A donor near a hard surface in a strong magnetic field

A unit charge sits at the origin, and the electron is kept to −0.1 < z by a hard wall, with no image forces. In effective atomic units the nonrelativistic electron has H = ½(p + A)² − 10 − 1/r, with A = 10(−y, x, 0), so B = 20, and the lowest Landau level is at 0. In the 3D continuum, enclose E, the second level with L_z = 0.

Bounds, including those on constants and percentages, are rounded outwards (lower ones down, upper ones up), as are the least and greatest depths. Gaps and percentages come from the printed numbers.

The Landau level n costs 20n. Let Vₙ(z) be the attraction's element between levels 0 and n. A unit charge at the origin has V₀ = √10·g, with ζ = √10·|z| and g = √π exp(ζ²) erfc ζ. That peaks at √(10π) ≤ 5.61, where (Vₙ/V₀)² = 1/4, 9/64 and 25/256 for n = 1, 2, 3, and falls as 1/|z| − 0.05/|z|³. On n ≥ 1, a computed matrix norm gives 1/r ≤ 1.61n√B, so the attraction uses at most 1.61/√20 ≤ 0.37 of those levels' cost. Completing the square on them puts E between the second levels of the 1D wells V₀ and
  W = V₀ + Y/0.63,  Y = Σ Vₙχₙ over all n ≥ 1.
Freezing z gives χₙ = Vₙ/(20n), and Schur's test allows the smoothed χₙ = (20n + ½p_z²)⁻¹Vₙ, taken on the whole line. The table's Y is summed from unrounded Vₙ.
z | axial attraction | V₀ | V₁ | V₂ | frozen Y | smoothed Y
0 | ∞ | 5.60 | 2.80 | 2.1 | 0.69 | 0.35
0.075 | 13.3 | 4.37 | 1.68 | 1.1 | 0.19 | 0.15
0.15 | 6.67 | 3.53 | 1.06 | 0.56 | 0.067 | 0.069
0.3 | 3.33 | 2.48 | 0.469 | 0.18 | 0.012 | 0.017
0.6 | 1.67 | 1.50 | 0.132 | 0.027 | 8.8e-4 | 0.0014
1.5 | 0.667 | 0.653 | 0.0131 | 7.4e-4 | 8.6e-6 | 1.0e-5
6 | 0.167 | 0.166 | 2.30e-4 | 9.4e-7 | 2.6e-9 | 2.7e-9

The nodes of u″ = −q²u, q² = 2(depth + ε), count the levels below ε. Take ε = −0.18 with the frozen W's greatest depth in each step, and ε = −0.09 with V₀'s least. Start from u(−0.1) = 0, and carry q and u′/u unrounded.
z | greatest | q | final u′/u | least | q | final u′/u
−0.1 to 0.2 | 6.71 | 3.61 | 1.91 | 3.1 | 2.45 | 2.71
0.2 to 0.3 | 3.17 | 2.45 | 1.09 | 2.47 | 2.18 | 1.74
0.3 to 0.5 | 2.51 | 2.16 | 0.0768 | 1.72 | 1.81 | 0.779
0.5 to 0.7 | 1.74 | 1.77 | −0.565 | 1.31 | 1.56 | 0.236
0.7 to 0.9 | 1.32 | 1.51 | −1.17 | 1.05 | 1.39 | −0.151
0.9 to 1.3 | 1.06 | 1.33 | −4.05 | 0.746 | 1.15 | −0.765
1.3 to 2.6 | 0.749 | 1.07 | 0.504 (after a node) | 0.381 | 0.763 | 3.61 (after a node)
2.6 to 3.4 | 0.383 | 0.637 | 0.102 | 0.292 | 0.636 | 0.782
3.4 to 4 | 0.293 | 0.475 | −0.0347 | 0.248 | 0.562 | 0.393
4 to 4.7 | 0.25 | 0.374 | −0.139 | 0.211 | 0.492 | 0.168
4.7 to 5.4 | 0.213 | 0.257 | −0.205 | 0.184 | 0.434 | 0.0291
5.4 to 6.3 | 0.186 | 0.110 | −0.265 | 0.158 | 0.369 | −0.0955
6.3 to 7 | 0.159 | 0.205i | −0.290 | 0.142 | 0.322 | −0.182
7 to 9 | 0.144 | 0.268i | −0.336 | 0.11 | 0.200 | −0.433
Beyond 9 the depths 0.112 and 0 add a node if u′/u < −0.369 and −0.424. With 1 and 2 nodes, −0.18 ≤ E ≤ −0.09.

With fine steps, and χ₁ to χ_N smoothed and used in the trial f(z)(|0⟩ + Σχₙ|n⟩):
N | lower | upper | gap/binding | seconds
0 | −0.12747 | −0.12673 | 0.58% | 0.2
1 | −0.12744 | −0.12689 | 0.43% | 0.2
3 | −0.12743 | −0.12693 | 0.39% | 0.2
10 | −0.12742 | −0.12695 | 0.37% | 0.2
40 | −0.12742 | −0.12695 | 0.37% | 0.2
Relative gaps use the electron's binding energy at the best upper bound, 0.12695. The adiabatic approximation, which keeps V₀ alone, has its level between −0.12676 and −0.12673. So the fine steps account for a gap of at most 0.024%, and that approximation misses between 0.14% and 0.55% of the binding.

The adiabatic state has ⟨V₀⟩ ≈ 0.249, ⟨z⟩ ≈ 5.9 and √⟨z²⟩ ≈ 6.38 (uncertified), and rms distance from the axis √(2/20) ≈ 0.316.

Varying B:
B | lower | upper
20 | −0.12742 | −0.12695
60 | −0.13781 | −0.13764
140 | −0.145940 | −0.145852
300 | −0.153847 | −0.153788
600 | −0.162112 | −0.162064